The scattering length of the finite-range potential (1 − r²)³/r in the s wave, bounded by its Born series

In the continuum in three dimensions, H = −∇² + g v(r) (ħ = 1, mass ½), with v(r) = (1 − r²)³/r for r < 1 and v = 0 beyond. At zero energy and ℓ = 0 the radial function R approaches 1 − a/r. How tightly do N Born terms confine a at g = −2.6 and g = 80, and what changes with ℓ = 1?

Bounds are rounded outwards (lower ones down, upper ones up), as is the limit on the eigenvalues x, but coefficients in formulas go to the nearest. Percentages, except shares of μ, come from the printed numbers.

Expand R = Σ(−g)ⁿfₙ from the free solution f₀ = 1. Later orders are bounded and solve −fₙ₊₁″ − 2fₙ₊₁′/r = v fₙ with fₙ₊₁′(1) = −fₙ₊₁(1). Then a = m₀g − m₁g² + m₂g³ − …, with mₙ = fₙ₊₁(1).

v f₀ = 1/r − 3r + 3r³ − r⁵
f₁ = 16/35 − r/2 + r³/4 − r⁵/10 + r⁷/56
m₀ = 1/8 = 0.125
v f₁ = 16/(35r) − 1/2 − 48r/35 + 7r²/4 + 48r³/35 − 47r⁴/20 − 16r⁵/35 + 439r⁶/280 − 169r⁸/280 + 43r¹⁰/280 − r¹²/56
f₂ = 35741/235200 − 8r/35 + r²/12 + 4r³/35 − 7r⁴/80 − 8r⁵/175 + 47r⁶/840 + 2r⁷/245 − 439r⁸/20160 + 169r¹⁰/30800 − 43r¹²/43680 + r¹⁴/11760
m₁ = 1564/45045 ≈ 0.03472083
m₂ = 5523949/538137600, m₃ ≈ 0.003066434, m₄ ≈ 0.0009178896, m₅ ≈ 0.0002748707, m₆ ≈ 0.00008231984

These are moments of a positive measure μ on the eigenvalues x of the Birman–Schwinger kernel K = √v (−∇²)⁻¹ √v, and a = ∫ g dμ/(1 + gx). Here Tr K = 16/35 ≈ 0.45714 and Tr K² = 319/3360 ≈ 0.094940, which exceeds each x², so 0 < x < 1/3.2. For g > −3.2, Jensen's inequality for dμ shows that (g/8)/(1 + 12512g/45045) is below a for repulsion and above it for attraction. For x dμ it gives a ≤ g/8 − (1564g²/45045)/(1 + 0.295642g). For (1 − 3.2x)dμ, whose mean is (m₁ − 3.2m₂)/(m₀ − 3.2m₁) ≈ 0.134815, it gives a ≥ 0.0244347g/(1 + 0.134815g) + 0.100565g/(1 + 5g/16). With m₀m₂ − m₁² ≈ 0.000077581, m₀m₃ − m₁m₂ ≈ 0.000026897 and m₁m₃ − m₂² ≈ 1.1002×10⁻⁶, the two-point Gauss rule sharpens the first formula to (g/8 + 0.00861619g²)/(1 + 0.346696g + 0.0141811g²). Decimals are shown rounded, while these formulas, the Born sums and the bounds use unrounded ones. The tables use such rules for N moments, fixing nodes at the ends of the range as needed (Radau, Lobatto), and gaps are relative to a as found by direct integration.

At g = −2.6 the sector has no bound state, since 2.6 < 3.2:
N | Born sum | lower | upper | gap
1 | −0.3250 | −1.74 | −0.32 | 103%
2 | −0.5597 | −1.58 | −1.16 | 31%
3 | −0.7401 | −1.50 | −1.339 | 12%
4 | −0.8803 | −1.430 | −1.3718 | 4.2%
5 | −0.9893 | −1.3773 | −1.372906 | 0.32%
6 | −1.074 | −1.37323 | −1.3729694 | 0.019%
7 | −1.140 | −1.3729757 | −1.372970627 | 0.00037%
Direct integration (uncertified) gives −1.372970663, so the four-term sum misses by 36% and the Gauss rule by 0.085%.

At g = 80 the series diverges, its radius being below m₀/m₁ ≈ 3.600:
N | Born sum | lower | upper | gap
1 | 10.00 | 0.384 | 10.00 | 1670%
2 | −212.2 | 0.430 | 1.454 | 177%
3 | 5043 | 0.475 | 0.986 | 89%
4 | −120600 | 0.545 | 0.887 | 59%
5 | 2887000 | 0.548 | 0.612 | 11%
6 | −6.917×10⁷ | 0.5728 | 0.608 | 6.1%
7 | 1.657×10⁹ | 0.5731 | 0.5799 | 1.2%
Direct integration (uncertified) gives 0.5773, so the upper bound has 91% of the slack at N = 4. The hard sphere's a ≤ 1 beats the upper bound up to N = 2.

With ℓ = 1, R approaches r − a/r², R/r = Σ(−g)ⁿfₙ, f₀ = 1 and −fₙ₊₁″ − 4fₙ₊₁′/r = v fₙ with fₙ₊₁′(1) = −3fₙ₊₁(1):
v f₀ = 1/r − 3r + 3r³ − r⁵
f₁ = 16/105 − r/4 + r³/6 − 3r⁵/40 + r⁷/70
m₀ = 1/120 ≈ 0.008333333
v f₁ = 16/(105r) − 1/4 − 16r/35 + 11r²/12 + 16r³/35 − 53r⁴/40 − 16r⁵/105 + 277r⁶/280 − 73r⁸/168 + 33r¹⁰/280 − r¹²/70
f₂ = 3293/235200 − 4r/105 + r²/40 + 8r³/315 − 11r⁴/336 − 2r⁵/175 + 53r⁶/2160 + 8r⁷/3675 − 277r⁸/24640 + 73r¹⁰/21840 − 11r¹²/16800 + r¹⁴/16660
m₁ = 4084/11486475 ≈ 0.0003555486
m₂ ≈ 0.00001929688, m₃ ≈ 1.124395×10⁻⁶
Now Tr K = 16/105 ≈ 0.15238 and Tr K² = 241/50400 ≈ 0.0047817, so 0 < x < 1/14.4. For g > −14.4, 0.00492910g/(1 + 0.0241715g) + 0.00340423g/(1 + 5g/72) ≤ a ≤ g/120 − (4084g²/11486475)/(1 + 0.0542735g). At g = −2.6 that is −0.0244764 ≤ a ≤ −0.0244650, around the integrated −0.02447019, a gap of 0.047% instead of 12%. The Gauss rule (g/120 + 0.000252378g²)/(1 + 0.0729512g + 0.000796899g²) gives a ≤ −0.02447008. Numerically, the largest x is 1/16.45 instead of 1/3.339, and its share of μ 58% instead of 91%.